Electron capture from Li²⁺ (n = 3) into O⁷⁺ (n = 7)

An electron in ℝ³ has H = −½Δ − 8/r_A − 3/r_B in atomic units, with A and B fixed R apart. In ξ = (r_A+r_B)/R and η = (r_B−r_A)/R, the level 7iδ of OLi¹⁰⁺ has axial angular momentum m = 2, no node in ξ and 4 nodes in η, and 8kδ has one more in η (the names are those of the united atom). How close do their energies E come for 20 ≤ R ≤ 35?

Bounds are rounded outwards (lower ones down, upper ones up). Percentages and the tables' bounds on the gap come from the printed numbers.

A's n = 7 parabolic state with n₁ = 0, n₂ = 4 has E ≈ −32/49 − 3/R − 63/(4R²) − 441/(8R³), and B's n = 3 state with n₂ = 0 has E ≈ −1/2 − 8/R + 32/R³. To order 1/R these uncertified curves meet at 5/(15/98) = 32.7, and with all their terms at 28.3. Their combinations have 4 + 0 = 4 or 5 nodes in η.

With E = −2p²/R², 2r_Ar_B(H−E) is the sum of X = −∂(ξ²−1)∂ + 4/(ξ²−1) + p²(ξ²−1) − 11Rξ on ξ > 1 and Y = −∂(1−η²)∂ + 4/(1−η²) + p²(1−η²) − 5Rη on |η| < 1. Both levels use X's lowest eigenvalue α, with Y's fifth or sixth β. Those never coincide, so 7iδ and 8kδ can't cross. As α + β grows with p and vanishes at a level, the level is above a trial energy exactly when α + β > 0 there. On Laguerre and Legendre series, X and Y are diagonal plus a sum of squares. Dropping the squares beyond a cut gives exact floors under α and β, and zeroing the coefficients beyond it gives ceilings.
At R = 28.38755 and p = 17.74222, 7iδ has α ≤ −231.4157 and β ≤ 231.4155, so α + β ≤ −0.0002, and 8kδ has α ≥ −231.4158 and β ≥ 231.4161, so α + β ≥ 0.0003. In Y, 314.8(1−η²) − 141.9η crests at η = −0.23 with the value 330.8, 99.4 above 7iδ's β ≈ 231.4, so the electron has to tunnel from B to A.

At 28.38755, cuts at N Laguerre and L Legendre terms give:
N | L | 7iδ | 8kδ | apart by at least | time
2 | 17 | [−0.843, −0.780] | [−0.793, −0.760] | overlap | 10 ms
2 | 19 | [−0.815, −0.780] | [−0.793, −0.776] | overlap | 10 ms
3 | 21 | [−0.7840, −0.7812] | [−0.7814, −0.7807] | overlap | 10 ms
3 | 24 | [−0.781339, −0.781244] | [−0.781330, −0.781241] | overlap | 10 ms
4 | 27 | [−0.78125192, −0.78125146] | [−0.78124888, −0.78124843] | 0.00000258 | 10 ms
5 | 30 | [−0.78125151, −0.78125150] | [−0.78124848, −0.78124846] | 0.00000302 | 20 ms

From 20 to 35 the two trade places. The last column has each one's probability (uncertified) of being on B's side of the crest in Y's potential.
R | 7iδ | 8kδ | gap ≤ | on B
20 | [−0.900, −0.899] | [−0.853, −0.852] | 0.048 | >0.99, <0.01
28.386 | [−0.7812657, −0.7812656] | [−0.7812582, −0.7812581] | 7.6×10⁻⁶ | 0.96, 0.04
28.387 | [−0.7812562, −0.7812561] | [−0.7812523, −0.7812522] | 4.0×10⁻⁶ | 0.81, 0.19
28.38755 | [−0.781251504, −0.781251503] | [−0.781248470, −0.781248469] | 3.04×10⁻⁶ | 0.50, 0.50
28.388 | [−0.7812484, −0.7812483] | [−0.7812448, −0.7812447] | 3.7×10⁻⁶ | 0.22, 0.78
28.389 | [−0.7812425, −0.7812424] | [−0.7812353, −0.7812352] | 7.3×10⁻⁶ | 0.05, 0.95
35 | [−0.754, −0.753] | [−0.729, −0.728] | 0.026 | <0.01, >0.99

A table says nothing between its rows, but the product RE falls as R grows, by the virial theorem. So on a stretch [x, y] the gap is at least (y × 8kδ's floor at y − x × 7iδ's ceiling at x)/y. For instance,
on [34, 35], (34×0.756 − 35×0.729)/35 ≥ 0.00540;
on [33.08, 34], (33.08×0.759 − 34×0.735)/34 ≥ 0.00346;
on [32.31, 33.08], (32.31×0.762 − 33.08×0.742)/33.08 ≥ 0.00226;
on [28.387574, 28.387615], (28.387574×0.7812513 − 28.387615×0.781248)/28.387615 ≥ 2.17×10⁻⁶;
on [28.387533, 28.387574], (28.387533×0.7812516 − 28.387574×0.7812483)/28.387574 ≥ 2.17×10⁻⁶;
on [28.387492, 28.387533], (28.387492×0.7812519 − 28.387533×0.7812486)/28.387533 ≥ 2.17×10⁻⁶;
on [20.7, 21.9], (20.7×0.885 − 21.9×0.831)/21.9 ≥ 0.00550;
on [20, 20.7], (20×0.899 − 20.7×0.844)/20.7 ≥ 0.0245.
137 stretches prove a gap of at least 2.00×10⁻⁶, 189 stretches (3.5 s) prove 2.80×10⁻⁶, and 310 stretches (5.9 s) prove 2.99×10⁻⁶. So the least gap is in [2.99×10⁻⁶, 3.04×10⁻⁶], which fixes it to 1.7%; its top end is 0.00061% of Li²⁺'s n = 3 binding energy.

The slopes of the two series differ by 5/R² − 31.5/R³ − 261/R⁴ = 0.00442 at R = 28.4. With that, Landau–Zener theory (no bound) gives even odds of capture in one passage at the radial speed π(3.04×10⁻⁶)²/(2 ln 2 × 0.00442) = 4.7×10⁻⁹.